Exactly solvable pieces for the SU(3) Heisenberg model on an eight-coordinated tetragonal net, J = (1, 1/2, 1)

SU(3) spins, each with three colours, sit on an infinite eight-coordinated tetragonal net. Its 3D cell has four sites (A1 to A4), and A2(−1,0,−1) is A2 shifted by (−1,0,−1) cells. Each cell's 16 bonds form three symmetry classes:
class 1, J₁ = 1: A1–A2, A1–A2(−1,0,−1), A3–A4, A3–A4(1,0,1) (making chains)
class 2, J₂ = 1/2: A1–A3(−1,0,0), A1–A3(0,1,0), A1–A4, A1–A4(0,1,1), A2–A3, A2–A3(0,1,1), A2–A4(0,0,1), A2–A4(1,1,1) (making sheets)
class 3, J₃ = 1: A1–A1(1,1,1), A2–A2(0,1,0), A3–A3(1,0,0), A4–A4(0,0,1) (making chains)
H = Σ J Pᵢⱼ counts each bond once, and Pᵢⱼ swaps two sites' colours. Bound the ground-state energy per site, e.

Decimal bounds are rounded outwards (lower ones down, upper ones up). Gaps and percentages come from the printed numbers.

Let pₖ be the mean of ⟨P⟩ over class k. The classes have 1, 2 and 1 bonds per site, so e = p₁ + p₂ + p₃. An operator inequality on a small piece, averaged over its symmetry copies, constrains p₁, p₂ and p₃ in any state. Minimizing e under such constraints gives a lower bound. A piece's sites are numbered as listed. The sum C of all swaps within a set equals Σ (column − row) over the boxes of its Young diagram, which has at most three rows, and subsets' diagrams combine by the Littlewood–Richardson rule. Diagrams are given by row lengths, in the order of the C terms.

Single bonds allow −1 ≤ p₁, p₂, p₃ ≤ 1, so e ≥ −3, with the optimum p = (−1, −1, −1).

Stars.
(a) On the four-arm star {A1, A2, A2(−1,0,−1), A1(1,1,1), A1(−1,−1,−1)}, P₁₂+P₁₃+P₁₄+P₁₅ = C(1…5) − C(2…5) has minimum −2, at [2,2,1] [2,2] (C = −2, 0) and [3,1,1] [3,1] (C = 0, 2), and next −1, at [4,1] [4] (C = 5, 6). Its bonds 1–2, 1–3 (class 1) and 1–4, 1–5 (class 3) give 2p₁ + 2p₃ ≥ −2, which the last optimum's −4 violates.
(b) On the eight-arm star {A1, A2, A4, A3(−1,0,0), A3(0,1,0), A2(−1,0,−1), A4(0,1,1), A1(1,1,1), A1(−1,−1,−1)}, P₁₂+P₁₃+P₁₄+P₁₅+P₁₆+P₁₇+P₁₈+P₁₉ = C(1…9) − C(2…9) has minimum −2, at [4,4,1] [4,4] (C = 6, 8), [5,3,1] [5,3] (C = 8, 10), [6,2,1] [6,2] (C = 12, 14) and others, and next −1. Its bonds 1–2, 1–6 (class 1), 1–3, 1–4, 1–5, 1–7 (class 2) and 1–8, 1–9 (class 3) give 2p₁ + 4p₂ + 2p₃ ≥ −2, which the last optimum's −8 violates.
By (a) and (b), e = (1/4)(2p₁ + 2p₃) + (1/4)(2p₁ + 4p₂ + 2p₃) ≥ −1/2 − 1/2 = −1, now at p = (0, 0, −1).

Complete multipartite pieces.
(c) On the square {A1, A2(0,1,0), A2, A1(1,1,1)} (opposite corners first), P₁₃+P₁₄+P₂₃+P₂₄ = C(1…4) − C(3,4) − C(1,2) has minimum −2, at [2,1,1] [2] [1,1] (C = −2, 1, −1) and [2,2] [2] [2] (C = 0, 1, 1), up to swapping like groups of sites, and next 0, for example at [2,1,1] [1,1] [1,1] (C = −2, −1, −1). Its bonds 1–3, 2–4 (class 1) and 1–4, 2–3 (class 3) give 2p₁ + 2p₃ ≥ −2, which the last optimum's −2 just meets.
They gain nothing, as p = (0, 0, −1) still satisfies all 8 inequalities kept for these pieces. The others aren't listed here.

Trial states give upper bounds.
A group of n sites, antisymmetrized in n colours, has P = −1 inside. Between groups of n and m sites with s colours in common, ⟨P⟩ = s/(nm).
Colour {A1, A2, A1(1,1,1)} with 1,2,3, {A3, A3(1,0,0), A4(1,0,0)} with 1,2,3, {A4, A3(0,0,−1), A4(0,0,−1)} with 1,2,3 and {A2(0,0,1), A1(0,−1,1), A2(0,−1,1)} with 1,2,3, and repeat by (1,1,0), (1,−1,1) and (0,1,1). Then p₁ = (4 × (−1) + 8 × 1/3)/12 = −1/9, p₂ = 1/3 and p₃ = (4 × (−1) + 8 × 1/3)/12 = −1/9, so e ≤ 1/9 < 0.1112.
Random colours have e = 1, and the trial state gains 8/9 on that.

Each row keeps the pieces above it, except in the last column. Gaps run from the exact fractions above to the 1/9 of the trial state, relative to that gain.
pieces added | inequalities kept for these pieces (the strongest for each left side) | e ≥ | gap | e ≥ from these and single bonds
single bonds | 6 | −3.0000 | 350% | −3.0000
stars | 18 | −1.0000 | 125% | −1.0000
complete multipartite pieces | 8 | −1.0000 | 125% | −1.2500
The last column also rests on:
  3p₁ + 4p₂ + 2p₃ ≥ −3, from equal weights on the complete bipartite graph of 3 + 3 sites {A1, A3, A4(0,0,1), A2, A4, A3(−1,0,0)}
  for complete multipartite pieces, e = (1/4)p₃ + (1/8)(2p₁ + 2p₃) + (1/4)(3p₁ + 4p₂ + 2p₃) ≥ −1/4 − 1/4 − 3/4 = −5/4
Of the inequalities kept in all rows together, 22 aren't printed above, as no bound in the table needs them.

So −1.0000 ≤ e ≤ 0.1112. The trial state leaves slack 14/9 in (a) and 26/9 in (b). Multiplied by 1/4 and 1/4, that is 35% and 65% of the gap of 10/9.

With unweighted pieces alone, the bound depends on the number of colours as follows:
colours | inequalities that decide | e ≥
2 | 2p₁ + 2p₃ ≥ −1 (four-arm star); 2p₁ + 4p₂ + 2p₃ ≥ −1 (eight-arm star) | −1/2
3 | 2p₁ + 2p₃ ≥ −2 (four-arm star); 2p₁ + 4p₂ + 2p₃ ≥ −2 (eight-arm star) | −1
4 | 2p₁ + 2p₃ ≥ −3 (four-arm star); 2p₁ + 4p₂ + 2p₃ ≥ −3 (eight-arm star) | −3/2
5 | p₁ ≥ −1 (bond); p₃ ≥ −1 (bond); 2p₁ + 4p₂ + 2p₃ ≥ −4 (eight-arm star) | −2
6 | p₁ ≥ −1 (bond); p₃ ≥ −1 (bond); 2p₁ + 4p₂ + 2p₃ ≥ −5 (eight-arm star) | −9/4
8 | p₁ ≥ −1 (bond); p₃ ≥ −1 (bond); 2p₁ + 4p₂ + 2p₃ ≥ −7 (eight-arm star) | −11/4